Squares of spin sums for a Heisenberg magnet on a graph of seven sites and nine bonds

Site i has spin sᵢ and spin vector Sᵢ (ħ = 1). Enclose the lowest eigenvalue E₀ of
  (a) H = S₁·S₂ + S₁·S₃ + S₂·S₃ + S₃·S₄ + 2S₄·S₅ + 2S₄·S₆ + S₅·S₆ + 2S₅·S₇ + 2S₆·S₇, with spin 5/2 on sites 1, 2, 5, 6 and 7; 3/2 on sites 3 and 4
  (b) H = 2S₁·S₂ + 2S₁·S₃ + 2S₂·S₃ + 2S₃·S₄ + S₄·S₅ + S₄·S₆ + 2S₅·S₆ + 2S₅·S₇ + 2S₆·S₇, with all spins 3/2

Bounds are rounded outwards (lower ones down, upper ones up). Percentages come from the rounded numbers as printed, and those for product states are rounded up.

(a) Each Sᵢ² is a number, so any diagonal may be added to the matrix of couplings. The diagonal (1, 1, 2, 7, 2, 2, 5) makes it positive semidefinite:
  2H + S₁² + S₂² + 2S₃² + 7S₄² + 2S₅² + 2S₆² + 5S₇² = (S₁ + S₂ + S₃)² + (S₃ + S₄)² + (2/3)(3S₄ + S₅ + S₆)² + (1/12)(4S₅ + S₆ + 6S₇)² + (1/8)(3S₆ + 4S₇)² + (1/8)S₆².
So E₀ ≥ −[35/4 + 35/4 + 2·(15/4) + 7·(15/4) + 2·(35/4) + 2·(35/4) + 5·(35/4)]/2 = −65. Not every square can vanish:
  (S₁ + S₂ + S₃)² ≥ 3/4, as its spin is at least 1/2.
  (3S₄ + S₅ + S₆)² ≥ 35/4. With A = S₄ and B = S₅ + S₆ it equals 3(A + B)² + 6A² − 2B², which is least when A + B, A and B have the spins 5/2, 3/2 and 4.
  (3S₆ + 4S₇)² ≥ 35/4. With A = S₆ and B = S₇ it equals 12(A + B)² − 3A² + 4B², which is least when the spins are 0, 5/2 and 5/2.
  S₆² ≥ 35/4, as its spin is at least 5/2.
This adds [3/4 + (2/3)·(35/4) + (1/8)·(35/4) + (1/8)·(35/4)]/2, and E₀ ≥ −5819/96 ≥ −60.6146.

For an upper bound, take coherent spins in a plane, with sites 1 to 7 at 0°, 210°, 90°, 270°, 90°, 90°, 270°. Each bond gives its coupling times sᵢsⱼ times a cosine. Leaving out any zeros, ⟨H⟩ = (25/4)·(−√3/2) + (15/4)·(−1/2) + (9/4)·(−1) + (15/2)·(−1) + (15/2)·(−1) + 25/4 + (25/2)·(−1) + (25/2)·(−1) = −303/8 − 25√3/8 ≤ −43.2876. For classical vectors of lengths sᵢ the same identity gives H ≥ −89/2, so no product state is more than 2.9% deeper.

To do better, take the state with
  S₅ + S₆ (spin 5) and S₄ + S₇ (spin 4) coupled to spin 1 up, with scalar product −24 and ⟨S₄ᶻ⟩ = −3/4, ⟨S₅ᶻ⟩ = ⟨S₆ᶻ⟩ = 3/2, ⟨S₇ᶻ⟩ = −5/4
  the singlet S₁·S₂ = −35/4
  S₃ᶻ = 3/2
In a group of sites at its largest spin p, Sᵢ acts as sᵢ/p times the group's spin, and an inner bond gives sᵢsⱼ. The moments follow from a rule: if spins p and q are coupled to total spin S with Sᶻ = S, the first has the mean z component [S(S+1) + p(p+1) − q(q+1)]/(2S + 2). A bond between separate factors of the state gives ⟨Sᵢᶻ⟩⟨Sⱼᶻ⟩. This gives ⟨H⟩ = −35/4 + (3/2)·(−3/4) + 2·(−9/2) + 2·(−9/2) + 25/4 + 2·(−15/2) + 2·(−15/2) = −413/8 = −51.625.

Hence −60.6146 ≤ E₀ ≤ −51.625, a gap of 17% of the trial energy's depth below the spectrum's mean (at 0).

(b) The diagonal (2, 2, 4, 7/2, 2, 2, 3) makes the couplings positive semidefinite:
  2H + 2S₁² + 2S₂² + 4S₃² + (7/2)S₄² + 2S₅² + 2S₆² + 3S₇² = 2(S₁ + S₂ + S₃)² + 2(S₃ + S₄)² + (1/6)(3S₄ + 2S₅ + 2S₆)² + (1/3)(2S₅ + 2S₆ + 3S₇)².
So E₀ ≥ −[2·(15/4) + 2·(15/4) + 4·(15/4) + (7/2)·(15/4) + 2·(15/4) + 2·(15/4) + 3·(15/4)]/2 = −555/16 = −34.6875. Also
  (S₁ + S₂ + S₃)² ≥ 3/4, as its spin is at least 1/2.
  (3S₄ + 2S₅ + 2S₆)² ≥ 15/4. With A = S₄ and B = S₅ + S₆ it equals 6(A + B)² + 3A² − 2B², which is least when the spins are 1/2, 3/2 and 2.
  (2S₅ + 2S₆ + 3S₇)² ≥ 15/4. With A = S₅ + S₆ and B = S₇ it equals 6(A + B)² − 2A² + 3B², which is least when the spins are 1/2, 2 and 3/2.
This adds [2·(3/4) + (1/6)·(15/4) + (1/3)·(15/4)]/2, and E₀ ≥ −33.

For an upper bound, take coherent spins in a plane, with sites 1 to 7 at 0°, 120°, 240°, 60°, 270°, 210°, 60°. Then ⟨H⟩ = (9/2)·(−1/2) + (9/2)·(−1/2) + (9/2)·(−1/2) + (9/2)·(−1) + (9/4)·(−√3/2) + (9/4)·(−√3/2) + (9/2)·(1/2) + (9/2)·(−√3/2) + (9/2)·(−√3/2) = −9 − 27√3/4 ≤ −20.6913. For classical vectors the same identity gives H ≥ −333/16, so no product state is more than 0.6% deeper.

To do better, take the state with
  S₄ + S₇ (spin 3) and S₃ + S₅ + S₆ (spin 9/2) coupled to spin 3/2 up, with scalar product −33/2 and ⟨S₃ᶻ⟩ = ⟨S₅ᶻ⟩ = ⟨S₆ᶻ⟩ = 11/10, ⟨S₄ᶻ⟩ = ⟨S₇ᶻ⟩ = −9/10
  the singlet S₁·S₂ = −15/4
This gives ⟨H⟩ = 2·(−15/4) + 2·(−11/4) − 11/4 − 11/4 + 2·(9/4) + 2·(−11/4) + 2·(−11/4) = −25.

Hence −33 ≤ E₀ ≤ −25, a gap of 32% of the trial energy's depth below the spectrum's mean (at 0). Numerically (uncertified) E₀ ≈ −29.2591, so the upper bound has 53% of the slack.